Which solvable potential comes closest to a donor with a Gaussian central cell?

In the continuum in three dimensions, H = −½∇² + V(r) in atomic units, with V(r) = −1/r − 0.5e^(−4r²). With n radial nodes, bound the levels (n = 0, ℓ = 1), (n = 1, ℓ = 0), (n = 1, ℓ = 1) and (n = 2, ℓ = 0) by pointwise comparison with solvable potentials. Errors, in brackets, are relative to the binding energy.

Bounds are rounded outwards (lower ones down, upper ones up). Errors and the gap come from the printed numbers.

Let U be V plus the centrifugal term. If U − W ≥ c everywhere, min–max puts each level above c plus W's level, and U − W ≤ c puts it below. Each c is proved in interval arithmetic, for rounded parameters. Only some of the forms tried are listed. On each side the last is the best, leaving aside any that barely improves on a simpler one. Errors are measured from the middle of the node count's interval.

For n = 0, ℓ = 1, U = −1/r − 0.5e^(−4r²) + 1/r², and a validated node count gives −0.125216 < E < −0.125215.
- The Kratzer form, W = ½[s(s − 1)/r² − b/r], has the level ½[−b²/(2n + 2s)²]. With s = 1.96 and b = 1.95: W = 0.9408/r² − 0.975/r and U − W ≥ −0.00264, tightest at r ≈ 4.7. Adding ½[−(1.95/3.92)²] ≈ −0.12373 gives E ≥ −0.1264 (0.95%).
- The oscillator form, W = ½[s(s − 1)/r² + b²r²], has the level ½[b(4n + 2s + 1)]. With s = 2 and b = 0.0641: W = 1/r² + 0.002054405r² and U − W ≤ −0.2402, tightest at r ≈ 6.2. Adding ½[0.0641·5] ≈ 0.1603 gives E ≤ −0.079 (37%).
- Coulomb, with s = 2 and b = 2: W = 1/r² − 1/r and U − W ≤ 0, tightest at r = ∞. Adding ½[−(2/4)²] ≈ −0.125000 gives E ≤ −0.12500 (0.17%).
- From above, the search found no gain from moving s away from 2 in the Coulomb and oscillator forms.
The gap is 1.1%. This is how far the two best curves lie from U:
r | 1.5 | 2.8 | 4.7 | 7.2 | 11
probability inside r | 2% | 15% | 51% | 85% | 99%
Kratzer, below | 0.01222 | 0.00126 | 8×10⁻⁷ | 0.00031 | 0.00086
Coulomb, above | 0.00006 | under 10⁻¹² | under 10⁻¹² | under 10⁻¹² | under 10⁻¹²

For n = 1, ℓ = 0, U = −1/r − 0.5e^(−4r²), and a validated node count gives −0.12979 < E < −0.12978.
- Coulomb, with s = 1 and b = 2.22: W = −1.11/r and U − W ≥ 0, tightest at r = ∞. Adding ½[−(2.22/4)²] ≈ −0.15401 gives E ≥ −0.155 (19%).
- Kratzer, with s = 0.89 and b = 1.99: W = −0.04895/r² − 0.995/r and U − W ≥ −0.00013, tightest at r ≈ 20. Adding ½[−(1.99/3.78)²] ≈ −0.13858 gives E ≥ −0.1388 (6.9%).
- The Eckart form, W = ½[s(s − 1)α²/sinh²(αr) − bα coth(αr)], has the level ½[−b²/(2n + 2s)² − α²(n + s)²] if b > 2α(n + s)². With α = 0.1, s = 0.99 and b = 2.22: W = −0.0000495/sinh²(0.1r) − 0.111 coth(0.1r) and U − W ≥ 0.04008, tightest at r ≈ 5.7. Adding ½[−(2.22/3.98)² − 0.199²] ≈ −0.17536 gives E ≥ −0.1353 (4.2%).
- Oscillator, with s = 1 and b = 0.023: W = 0.0002645r² and U − W ≤ −0.1213, tightest at r ≈ 12. Adding ½[0.023·7] ≈ 0.0805 gives E ≤ −0.040 (69%).
- Coulomb, with s = 1 and b = 2: W = −1/r and U − W ≤ 0, tightest at r = ∞. Adding ½[−(2/4)²] ≈ −0.12500 gives E ≤ −0.1250 (3.7%).

For n = 1, ℓ = 1, U = −1/r − 0.5e^(−4r²) + 1/r², and a validated node count gives −0.0556302 < E < −0.0556301.
- Coulomb, with s = 2 and b = 2.22: W = 1/r² − 1.11/r and U − W ≥ 0, tightest at r = ∞. Adding ½[−(2.22/6)²] ≈ −0.06845 gives E ≥ −0.0685 (23%).
- Kratzer, with s = 1.96 and b = 1.97: W = 0.9408/r² − 0.985/r and U − W ≥ −0.000951, tightest at r ≈ 7.9. Adding ½[−(1.97/5.92)²] ≈ −0.055368 gives E ≥ −0.05632 (1.2%).
- Oscillator, with s = 2 and b = 0.0111: W = 1/r² + 0.000061605r² and U − W ≤ −0.07464, tightest at r ≈ 20. Adding ½[0.0111·9] ≈ 0.04995 gives E ≤ −0.0246 (56%).
- Coulomb, with s = 2 and b = 2: W = 1/r² − 1/r and U − W ≤ 0, tightest at r = ∞. Adding ½[−(2/6)²] ≈ −0.0555556 gives E ≤ −0.055555 (0.14%).

For n = 2, ℓ = 0, U = −1/r − 0.5e^(−4r²), and a validated node count gives −0.05694 < E < −0.05693.
- Coulomb, with s = 1 and b = 2.22: W = −1.11/r and U − W ≥ 0, tightest at r = ∞. Adding ½[−(2.22/6)²] ≈ −0.06845 gives E ≥ −0.0685 (20%).
- Kratzer, with s = 0.89 and b = 1.99: W = −0.04895/r² − 0.995/r and U − W ≥ −0.00013, tightest at r ≈ 20. Adding ½[−(1.99/5.78)²] ≈ −0.05927 gives E ≥ −0.0594 (4.3%).
- Coulomb, with s = 1 and b = 2: W = −1/r and U − W ≤ 0, tightest at r = ∞. Adding ½[−(2/6)²] ≈ −0.05556 gives E ≤ −0.0555 (2.5%).

By these comparisons, the step from (n = 1, ℓ = 0) up to (n = 0, ℓ = 1) is between −0.002 and 0.011, which leaves their order open.